Moment hierarchy for the transverse-field Ising ferromagnet on the Lieb lattice, h = 2

Spins 1/2 with Pauli matrices X, Y, Z sit on the infinite Lieb lattice (a square lattice with an extra site on every bond). Its 2D cell has three sites (A, B1, B2), and B1(0,1) is B1 shifted by (0,1) cells. Each cell's four bonds are equivalent, with J = −1: A–B1, A–B1(0,1), A–B2, A–B2(1,0).
H = Σ J ZᵢZⱼ − h Σ Xᵢ counts each bond once, with h = 2. Bound the ground-state energy per site, e.

Bounds and proved ranges are rounded outwards (lower ends down, upper ends up). Gaps and percentages come from the printed numbers.

Let z be the mean of ⟨ZZ⟩ over the bonds and x(A), x(B) those of ⟨X⟩ over each letter's sites. Then e = −(4/3)z − (2/3)x(A) − (4/3)x(B). Squares give a first bound. Products are symmetrized, so that anticommuting strings cancel, and a string outside H is bounded by ±1.
Call A site 0 and B1, B2, B1(0,1), B2(1,0) sites 1 to 4, with T₁ = Z₀Z₁+Z₀Z₂+Z₀Z₃+Z₀Z₄ and T₂ = X₀. For V = −1.2 + 0.2 T₁ + T₂,
  0 ≤ V² = 1.44 − 0.48 T₁ − 2.4 T₂ + 0.04 T₁² + 0.4 T₁T₂ + T₂².
On average T₁ = 4z, T₂ = x(A), T₁² ≤ 16, T₁T₂ = 0 and T₂² = 1, so −1.92 z − 2.4 x(A) ≥ −3.08.
Call B1 site 0 and A, A(0,−1) sites 1 to 2, with T₁ = Z₀Z₁+Z₀Z₂ and T₂ = X₀. For V = −1.2 + 0.3 T₁ + T₂,
  0 ≤ V² = 1.44 − 0.72 T₁ − 2.4 T₂ + 0.09 T₁² + 0.6 T₁T₂ + T₂².
On average T₁ = 2z, T₂ = x(B), T₁² ≤ 4, T₁T₂ = 0 and T₂² = 1, so −1.44 z − 2.4 x(B) ≥ −2.8.
Multiplying by 5/18 and 5/9 and adding gives e ≥ −2.4112.

Any state bounds e from above. These repeat a unit along the given cell vectors, perhaps with commuting or disjoint gates on top, so that interval arithmetic can evaluate them on the infinite lattice.
optimized unit | repeated by | e ≤
three unentangled spins | (1,0) (0,1) | −2.1081
three spins with 4 commuting gates exp(−iθSᶻSᶻ), one a bond, in local axes | (1,0) (0,1) | −2.1602
one 12-site cluster | (2,0) (0,2) | −2.1464
one 12-site cluster joined by three 4-site gates | (2,0) (1,−2) | −2.1709

The matrix ⟨P†Q⟩ over any list of operators is positive semidefinite in every state. A ground state averaged over symmetries keeps its energy, so entries can be equated under translations and 8 point operations, and many vanish or coincide by spin symmetries and time reversal. Optimizing over the remaining entries, or moments, is a semidefinite program, whose dual certificate is verified in interval arithmetic. Lists are centred on A and B1, with 1 included, and reach is the sum of an operator's sites' distances from the centre, in bonds. For example, with A, B1, B2, B1(0,1) as sites 0 to 3, the matrix's real part includes
P \ Q | Z₀ | Z₁ | Z₂ | Z₃ | iY₀
Z₀ | 1 | z | z | z | x(A)
Z₁ | z | 1 | ⟨Z₁Z₂⟩ | ⟨Z₁Z₃⟩ | 0
Z₂ | z | ⟨Z₁Z₂⟩ | 1 | ⟨Z₁Z₂⟩ | 0
Z₃ | z | ⟨Z₁Z₃⟩ | ⟨Z₁Z₂⟩ | 1 | 0
iY₀ | x(A) | 0 | 0 | 0 | 1

rung | operators added (how many at each centre) | moments | e ≥ | relative gap to −2.1709 | uncertified z, x(A), x(B) | seconds
1 | X, Y, Z to reach 1 (15+9); H's own bond strings to reach 1 (4+2) | 17 | −2.2684 | 4.5% | 0.48, 0.75, 0.85 | <0.1
2 | X, Y, Z to reach 3 (63+45); H's own bond strings to reach 7 (32+32) | 153 | −2.2059 | 1.6% | 0.42, 0.76, 0.85 | 0.1
3 | other Pauli strings on bonds to reach 3 (64+64) | 443 | −2.1882 | 0.80% | 0.36, 0.80, 0.88 | 0.3
4 | products of spins two steps apart to reach 2 (90+63) | 936 | −2.1861 | 0.70% | 0.35, 0.80, 0.89 | 0.9
5 | three-spin products to reach 2 (162+27) | 1338 | −2.1854 | 0.67% | 0.35, 0.81, 0.89 | 2
6 | X, Y, Z to reach 7 (267+237); H's own bond strings to reach 11 (72+72); other Pauli strings on bonds to reach 5 (160+112); three-spin products to reach 3 (270+189) | 6687 | −2.1790 | 0.37% | 0.32, 0.83, 0.90 | 110
Three-spin products live on connected triples.

Starting from rung 5's −2.1854, each group of operators is either dropped or extended by one shell, and the extensions' gains were used to choose rung 6:
operators | e ≥ if dropped | next reach (how many) | moments | e ≥ if extended
X, Y, Z | −2.1960 | 4 (87+93) | 1810 | −2.1822
H's own bond strings | −2.1854 | 9 (52+46) | 1608 | −2.1854
other Pauli strings on bonds | −2.1864 | 5 (160+112) | 2320 | −2.1846
products of spins two steps apart | −2.1860 | 4 (198+171) | 2658 | −2.1850
three-spin products | −2.1861 | 3 (270+189) | 1822 | −2.1851
Dropping X, Y, Z costs most, 0.0106 or 73% of that rung's gap. Of the extensions that were run, that of X, Y, Z gains most, 0.0032 or 22% of that rung's gap. Adding other Pauli strings on bonds gained 0.0177 at first, but only 0.001 of that is lost by dropping them now.

Rung 6 raises the −2.4112 worked out above to −2.1790, with a separate certificate that isn't printed. So −2.1790 ≤ e ≤ −2.1709, which is 0.0628 to 0.0709 below the unentangled state's −2.1081. Quantum Monte Carlo on 972 sites at temperature 1/10 gives an uncertified −2.1766 ± 0.0006. Minimizing and maximizing a mean under rung 5 and e ≤ −2.1709 bounds it too.
symmetry-averaged mean | rung 6, uncertified | best trial state | proved range
z | 0.317 | 0.303 | 0.222 to 0.490
x(A) | 0.829 | 0.836 | 0.658 to 0.911
x(B) | 0.902 | 0.907 | 0.796 to 0.952
ZZ on A–A(1,0) (2 steps) | 0.200 | not run | 0.046 to 0.528
ZZ on A–B1(1,0) (3 steps) | 0.126 | not run | −0.005 to 0.408
ZZ on A–B1(0,−1) (3 steps) | 0.119 | not run | −0.028 to 0.414
ZZ on A–A(1,1) (4 steps) | 0.136 | not run | not run
ZZ on A–A(2,0) (4 steps) | 0.117 | not run | not run

At other values of h, rung 5 and a state with commuting gates, its repeating unit and angles chosen afresh for each row, give these bounds, beside the rung's uncertified means:
h | e ≥ | e ≤ | relative gap | z | x(A) | x(B) | ZZ on A–A(1,0)
0.5 | −1.3853 | −1.3852 | 0.0072% | 0.96 | 0.13 | 0.25 | 0.98
1 | −1.5407 | −1.5393 | 0.091% | 0.84 | 0.30 | 0.48 | 0.91
1.5 | −1.8049 | −1.7944 | 0.59% | 0.63 | 0.54 | 0.70 | 0.68
2.5 | −2.6394 | −2.6294 | 0.38% | 0.22 | 0.91 | 0.95 | 0.10
3 | −3.1141 | −3.1088 | 0.17% | 0.18 | 0.94 | 0.97 | 0.06
4 | −4.0845 | −4.0823 | 0.054% | 0.13 | 0.97 | 0.98 | 0.03